Gap of a frustration-free condensate with 4 modes

N bosons with annihilators a, b, c, d have the Hamiltonian H/N, where H = B₁†B₁ + B₂†B₂ + 3B₃†B₃ + B₄†B₄ + 3B₅†B₅ + 3B₆†B₆ + B₇†B₇ and
B₁ = a² − b²
B₂ = ab − b²
B₃ = ac − ad
B₄ = ad − bc
B₅ = bc − bd
B₆ = c² − cd
B₇ = cd − d²
Bound the least nonzero level Δ as N → ∞.

All bounds are rounded outwards (lower ones down, upper ones up). The percentage width comes from the printed bounds.

H is a sum of positive terms hᵢⱼ, one for each pair of particles. On monomials in the creation operators it acts by differentiation, and is an integer matrix. It conserves n(c) + n(d). Two particles: H = [[2,0,−2], [0,1,−2], [−2,−1,4]] on a²,ab,b²; H = [[3,−3,0,0], [−3,4,−1,0], [0,−1,4,−3], [0,0,−3,3]] on ac,ad,bc,bd; H = [[6,−3,0], [−6,4,−2], [0,−1,2]] on c²,cd,d². So a pair term has norm at most 9.465.

Upper bounds. A condensate φ on which every B vanishes has zero energy. Move one boson to an eigenvector of the weighted sum of ∇B∇Bᵀ/|φ|². That state is an eigenstate of H/N up to an error of order 1/√N, so each nonzero eigenvalue x is at least Δ. A search for condensates with low x gave these examples. By amplitudes a:b:c:d,
1:1:0:0 has [[5,−5,0,0], [−5,5,0,0], [0,0,7,−7], [0,0,−7,7]]/2, x²(x − 5)(x − 7) = 0, so Δ ≤ 5.
0:0:1:1 has [[1,−1,0,0], [−1,1,0,0], [0,0,4,−4], [0,0,−4,4]]/2, x²(x − 1)(x − 4) = 0, so Δ ≤ 1.
1:1:6:6 has [[41,−41,−6,6], [−41,41,6,−6], [−6,6,151,−151], [6,−6,−151,151]]/74, x²(1369x² − 7104x + 6155) = 0, so Δ ≤ (96 − √3061)/37 ≤ 1.100.
1:1:1:1 has [[6,−6,−1,1], [−6,6,1,−1], [−1,1,11,−11], [1,−1,−11,11]]/4, x²(4x² − 34x + 65) = 0, so Δ ≤ (17 − √29)/4 ≤ 2.904.
1:1:2:2 has [[9,−9,−2,2], [−9,9,2,−2], [−2,2,23,−23], [2,−2,−23,23]]/10, x²(25x² − 160x + 203) = 0, so Δ ≤ (16 − √53)/5 ≤ 1.744.

Lower bounds. H² sums products of pair terms that coincide (≥ 0), share one particle (T) or are disjoint (R ≥ 0). If T + tR ≥ κH for n particles and some fixed t, averaging over the n-subsets of N particles gives T + tR(n − 3)/(N − 3) ≥ κH(N − 2)/(n − 2). For large N the left side is at most H², so Δ ≥ κ/(n − 2). For n = 3, κ is the least generalized eigenvalue away from the zero mode. On the classes of connected states on which H acts:
a³,a²b,ab²,b³: H = [[6,0,−2,0], [0,4,−2,−6], [−6,−2,6,−6], [0,−2,−2,12]], T = [[24,0,−12,12], [0,18,−2,−48], [−36,−2,36,−66], [12,−16,−22,102]], 3κ³ − 48κ² + 225κ − 320 = 0, κ = 2.818
a²c,a²d,abc,abd,b²c,b²d: H = [[8,−6,0,0,−2,0], [−6,10,−1,0,0,−2], [0,−2,8,−6,−2,0], [0,0,−6,8,−2,−2], [−2,0,−1,−1,12,−6], [0,−2,0,−1,−6,10]], T = [[60,−66,3,2,−28,24], [−66,82,−10,3,26,−28], [6,−20,57,−52,−24,28], [4,6,−52,57,0,−20], [−28,26,−12,0,114,−88], [24,−28,14,−10,−88,84]], 1136κ⁵ − 34841κ⁴ + 380042κ³ − 1770108κ² + 3265857κ − 1938342 = 0, κ = 1.159
ac²,acd,ad²,bc²,bcd,bd²: H = [[12,−6,0,0,0,0], [−12,11,−8,−2,0,0], [0,−4,10,0,−1,0], [0,−1,0,14,−6,0], [0,0,−2,−12,11,−8], [0,0,0,0,−4,8]], T = [[126,−87,42,6,0,0], [−174,147,−114,−34,14,0], [42,−57,76,20,−13,2], [6,−17,20,164,−99,42], [0,14,−26,−198,147,−98], [0,0,2,42,−49,54]], 116κ⁵ − 4429κ⁴ + 58802κ³ − 320352κ² + 671708κ − 298152 = 0, κ = 0.5952
c³,c²d,cd²,d³: H = [[18,−6,0,0], [−18,14,−8,0], [0,−8,10,−6], [0,0,−2,6]], T = [[270,−132,42,0], [−396,242,−120,30], [126,−120,98,−60], [0,10,−20,30]], 2κ³ − 57κ² + 404κ − 720 = 0, κ = 2.739
So Δ ≥ 0.595.
For n = 4, t = 1, κ is the least generalized eigenvalue away from the zero mode. On the classes of connected states on which H acts:
a⁴,a³b,a²b²,ab³,b⁴: H = [[12,0,−2,0,0], [0,9,−2,−6,0], [−12,−3,10,−6,−12], [0,−6,−4,15,−12], [0,0,−2,−3,24]], T + R = [[120,0,−32,12,24], [0,90,−12,−96,96], [−192,−18,136,−72,−264], [48,−96,−48,246,−360], [24,24,−44,−90,504]], 19κ⁴ − 1010κ³ + 18792κ² − 145512κ + 399056 = 0, κ = 7.104
the 8 states connected to a³c: κ = 4.866
the 9 states connected to a²c²: κ = 2.397
the 8 states connected to ac³: κ = 1.367
c⁴,c³d,c²d²,cd³,d⁴: H = [[36,−9,0,0,0], [−36,30,−14,0,0], [0,−21,24,−15,0], [0,0,−10,18,−12], [0,0,0,−3,12]], T + R = [[1296,−504,120,0,0], [−2016,1248,−624,192,0], [720,−936,816,−504,144], [0,192,−336,384,−288], [0,0,24,−72,144]], 35κ⁴ − 3264κ³ + 97344κ² − 1072128κ + 3575808 = 0, κ = 5.946
So Δ ≥ 0.683.

Lower bounds on Δ as n grows. Knabe's version uses only the n-particle gap ε and the pair term's norm, and the other columns are κ/(n − 2):
n | largest matrix | gap ε of H ≥ | Knabe (ε − 9.465)/(n − 2) | t = 0 | t = 1 | t = 100 | seconds
3 | 6 | 1.773 | none | 0.595 | 0.595 | 0.595 | 0.05
4 | 9 | 2.742 | none | 0.678 | 0.683 | 0.703 | 0.06
5 | 12 | 3.724 | none | 0.734 | 0.741 | 0.758 | 0.06
7 | 20 | 5.705 | none | 0.803 | 0.811 | 0.823 | 0.09
10 | 36 | 8.693 | none | 0.860 | 0.866 | 0.873 | 0.1
15 | 72 | 13.68 | 0.324 | 0.906 | 0.910 | 0.914 | 0.3
25 | 182 | 23.67 | 0.617 | 0.944 | 0.946 | 0.947 | 2

So 0.947 ≤ Δ ≤ 1, a width of 5.3% of the upper bound. A worst state (uncertified) at n = 25, t = 100 has mean composition 2:2:48:48%, against 0:0:50:50% for the best condensate above.